CH₃ torsion in 1-propanethiol: the A–E splitting

The CH₃ group of 1-propanethiol (SMILES CCCS), with the dihedrals S–C–C–C near 175° and C–C–S–H near 65°, turns about its C–C bond. In cm⁻¹, on 2π-periodic functions,

H = −6.09 d²/dφ² + V, V = 1055(1 − cos 3φ)/2 + 4(1 − cos 6φ)/2.

V was fitted to MP2/def2-TZVP energies along a relaxed scan, and F = 6.09 comes from the reduced moment of inertia; the rounded numbers define H.

H mixes the waves exp(imφ) only within a class of m modulo 3. Let E_A and E_E be the lowest levels for m ≡ 0 and m ≡ 1, and bound δ = E_E − E_A. All claims are about this model, not about experiment.

Bounds, including derived ones, are rounded outwards (lower ones down, upper ones up). Widths, ratios and the difference of two Ritz values come from the printed numbers.

With c = cos 3φ, V = 531.5 − 527.5c − 4c² ≥ 0. The positive function exp(bc) has local energy Hψ/ψ = V + 54.81(bc − b²(1 − c²)). At b = 2.1 that is 289.7879 − 412.399c + 237.7121c², least at c = 0.867, so by Barta's inequality both levels are at least 110.92.

In plane waves the diagonal is 6.09m² + 529.5, and m is coupled to m ± 3 by −263.75 and to m ± 6 by −1. For E_E keep the 5 waves m = −5, −2, 1, 4, 7, whose diagonal entries are 681.75, 553.86, 535.59, 626.94, 827.91. The lowest eigenvector of this block is about (0.269, 0.562, 0.638, 0.423, 0.160), and gives E_E ≤ 127.8.

Since V ≥ 0 and E_E ≤ 127.8, on the omitted waves H − E_E is at least the diagonal matrix 6.09m² − 127.8, which is 261.96 at m = −8, 481.2 at m = 10, 609.09 at m = −11 and 901.41 at m = 13, and larger beyond. Eliminating them (a Schur complement) therefore takes at most Σₘ H_am H_mb/(6.09m² − 127.8) from the block, as a matrix in a and b. The corners lose 263.75²/261.96 + 1²/609.09 = 265.55 at m = −5 and 263.75²/481.2 + 1²/901.41 = 144.56 at m = 7; the off-diagonal entries beside them lose 1.01 and 0.548, and the diagonal loses 0.00382 at m = −2 and 0.00208 at m = 4. With 88.9 subtracted from its diagonal, the lowered block has the positive pivots 327.3, 250.8, 167.6, 119.7, 3.6. So E_E ≥ 88.9.

Keeping more waves of least |m| in each class gives (fewer than 3 do not bound δ, and are left out):

waves | E_A | E_E | δ | width/final δ | time
3 | [−1387, 183] | ≤ 187.0 | no bound | – | 8 ms
5 | [102.7, 125.9] | [88.9, 127.8] | [−37, 26] | 1200000 | 20 ms
7 | [117.0, 118.1] | [116.6, 118.4] | [−1.5, 1.4] | 55000 | 30 ms
9 | [117.456, 117.485] | [117.447, 117.501] | [−0.038, 0.045] | 1600 | 50 ms
11 | [117.46453, 117.46500] | [117.4644, 117.4655] | [−0.0006, 0.0010] | 30 | 80 ms
13 | [117.4646326, 117.4646372] | [117.464684, 117.464696] | [4.6×10⁻⁵, 6.4×10⁻⁵] | 0.34 | 100 ms
15 | [117.464633435, 117.464633462] | [117.464686586, 117.464686667] | [5.312×10⁻⁵, 5.324×10⁻⁵] | 0.0023 | 100 ms
17 | [117.46463343866, 117.46463343878] | [117.46468659806, 117.46468659843] | [5.315928×10⁻⁵, 5.315977×10⁻⁵] | 9.2×10⁻⁶ | 100 ms

With 3 waves the omitted floor, 152.25 at |m| = 5, is not above the rounded upper bound 187, so E_E has no Schur bound. Barta's bound misses E_A by 6.5, or 120000 times δ, and the Schur bound overtakes it with 7 waves. The two levels' brackets separate with 13 waves. The difference of two Ritz values is no bound: with 11 waves it is 0.00050. For 1-propanethiol the splitting is 1.5936 to 1.5937 MHz, 8.73×10⁻⁶ of the free rotor's value 6.09 cm⁻¹.

Changing one thing at a time:

change | waves | E_A | δ | lower end/5.315928×10⁻⁵
CD₃ (F = 3.44) | 21 | [88.984, 88.985] | [1.393×10⁻⁷, 1.394×10⁻⁷] | 0.00262
CT₃ (F = 2.55) | 25 | [76.864, 76.865] | [2.969×10⁻⁹, 2.970×10⁻⁹] | 5.59×10⁻⁵
cos 6φ term dropped | 17 | [116.70, 116.71] | [5.46709×10⁻⁵, 5.46713×10⁻⁵] | 1.03
coefficient 1055 lowered to 900 | 17 | [108.32, 108.33] | [0.0001792, 0.0001793] | 3.37
coefficient 1055 raised to 1200 | 19 | [125.42, 125.43] | [1.830×10⁻⁵, 1.831×10⁻⁵] | 0.344

Without the term in cos 6φ H is Mathieu's operator with q = 1055/54.81 ≈ 19.2483. The deep-well formula 328.86·√(2/π)·q^(3/4)·exp(−4√q) gives 5.764×10⁻⁵, which is 1.05 times the certified 5.46709×10⁻⁵.

Gaps and ratios use the printed bounds unless stated. Intermediate decimals and uncertified values are each rounded from full precision. The final splitting is the row with 17 waves.